Ten pairs in 20 levels of a rectangular box, with constant pairing

A grain has 20 twofold levels at ε₁, …, ε₂₀ = 0, 0.3, 1.7, 2.9, 5.5, 5.7, 7.9, 8.2, 9, 10, 10.3, 10.5, 11.9, 12.8, 14.7, 16.6, 17.1, 18.2, 18.4, 19. With b_i† creating a pair in level i and n_i = b_i†b_i = 0 or 1, H = Σ 2ε_i n_i − Σ G_ij b_i†b_j, where G_ij = 0.3 for all i and j. Bound the lowest energy E of 20 electrons that are all paired (184,756 states).

Bounds are rounded outwards (lower ones down, upper ones up). Gaps come from the printed numbers.

The best single filling of ten levels gives E ≤ 102.4 − 3 = 99.4. Second-order perturbation theory lowers that by 0.3²/0.6 + 0.3²/1 + 0.3²/2.6 + 0.3²/3 + … (100 terms) ≈ 0.875, to 98.525, which the bounds below show to be over E. ⟨H⟩ is linear in the positive matrix P_ij = ⟨b_i†b_j⟩ of trace 10, and a single pair's energies are ≥ −0.70, 0.38, 3.04, 5.47, …, so E ≥ 10·(−0.70) = −7.00. Yang's cap of 10·11/20 = 11/2 on P's eigenvalues gives E ≥ (11/2)·(−0.70) + (9/2)·0.38 ≥ −2.14.

Projected BCS gives E ≤ 97.550 and diagonalization gives E ≤ 97.421, a gain of 1.979 on the single filling, and gaps are shares of that. Minimizing ⟨H⟩ under more and more conditions that every state obeys (⪰ 0 marks a Gram matrix) gives lower bounds:
(1) P ⪰ 0, ⟨n_i⟩ ≤ 1 and Σ⟨n_i⟩ = 10 (210 moments, 70 ms): E ≥ 62.507, gap 1764%. This optimum has |P(1,2)| = 1.00, above √((1 − ⟨n₁⟩)(1 − ⟨n₂⟩)) = √((1 − 1.00)(1 − 1.00)), which (2) forbids.
(2) Holes, ⟨b_i b_j†⟩ ⪰ 0 (210 moments, 70 ms): E ≥ 96.429, gap 50%.
(3) Positive density matrices for all 190 sets of two levels (400 moments, 0.5 s): E ≥ 96.429, no gain to these digits.
(4) ⟨n_i n_j⟩ ⪰ 0 and Σ_j ⟨n_i n_j⟩ = 10⟨n_i⟩ (400 moments, 0.5 s): E ≥ 97.327, gap 4.7%.
(5) The 40 matrices ⟨m b_i†b_j + (1 − m) b_j b_i†⟩ ⪰ 0, with m = n_k or 1 − n_k and i, j ≠ k (400 moments, 0.7 s): E ≥ 97.327, no gain to these digits.
At (5), dropping (2) gives 97.283, (3) gives 96.514 and (4) gives 97.098.

Some of the moments at some of these optima (uncertified), beside the trial states':
optimum | (1) | (2) | (4) | projected BCS | diagonalization
⟨n₁⟩ | 1.00 | 0.99 | 1.00 | 1.00 | 1.00
⟨n₇⟩ | 1.00 | 0.86 | 0.94 | 0.94 | 0.94
⟨n₈⟩ | 1.00 | 0.82 | 0.93 | 0.93 | 0.93
⟨n₉⟩ | 0.72 | 0.57 | 0.86 | 0.86 | 0.87
⟨n₁₀⟩ | 0.33 | 0.50 | 0.56 | 0.56 | 0.56
⟨n₁₁⟩ | 0.28 | 0.50 | 0.34 | 0.34 | 0.34
⟨n₁₂⟩ | 0.25 | 0.50 | 0.25 | 0.26 | 0.26
⟨n₁₃⟩ | 0.13 | 0.18 | 0.07 | 0.07 | 0.07
⟨n₁₄⟩ | 0.09 | 0.09 | 0.04 | 0.04 | 0.04
⟨n₂₀⟩ | 0.02 | 0.01 | 0.01 | 0.01 | 0.01
P(10,1) | 0.58 | 0.06 | 0.03 | 0.04 | 0.03
P(10,9) | 0.49 | 0.47 | 0.17 | 0.20 | 0.20
P(10,11) | 0.31 | 0.50 | 0.38 | 0.32 | 0.34
P(10,12) | 0.29 | 0.50 | 0.31 | 0.29 | 0.30
P(10,20) | 0.09 | 0.07 | 0.04 | 0.05 | 0.04
P's top eigenvalue | 10.00 | 2.95 | 1.82 | 1.79 | 1.78

In all, E is 97.327 to 97.421, with the lower bound from step (4), whose own certificate isn't printed. Other sectors are bounded by separate runs of step (5) and of the trial states. A single electron added to level 11 blocks it and brings ε = 10.3, for an energy of 108.489 to 108.542, while 10 pairs have 97.327 to 97.421 and 11 have 117.699 to 117.785. The first minus the mean of the other two, an odd–even difference, is 0.886 to 1.029, so an unpaired electron in this level costs energy.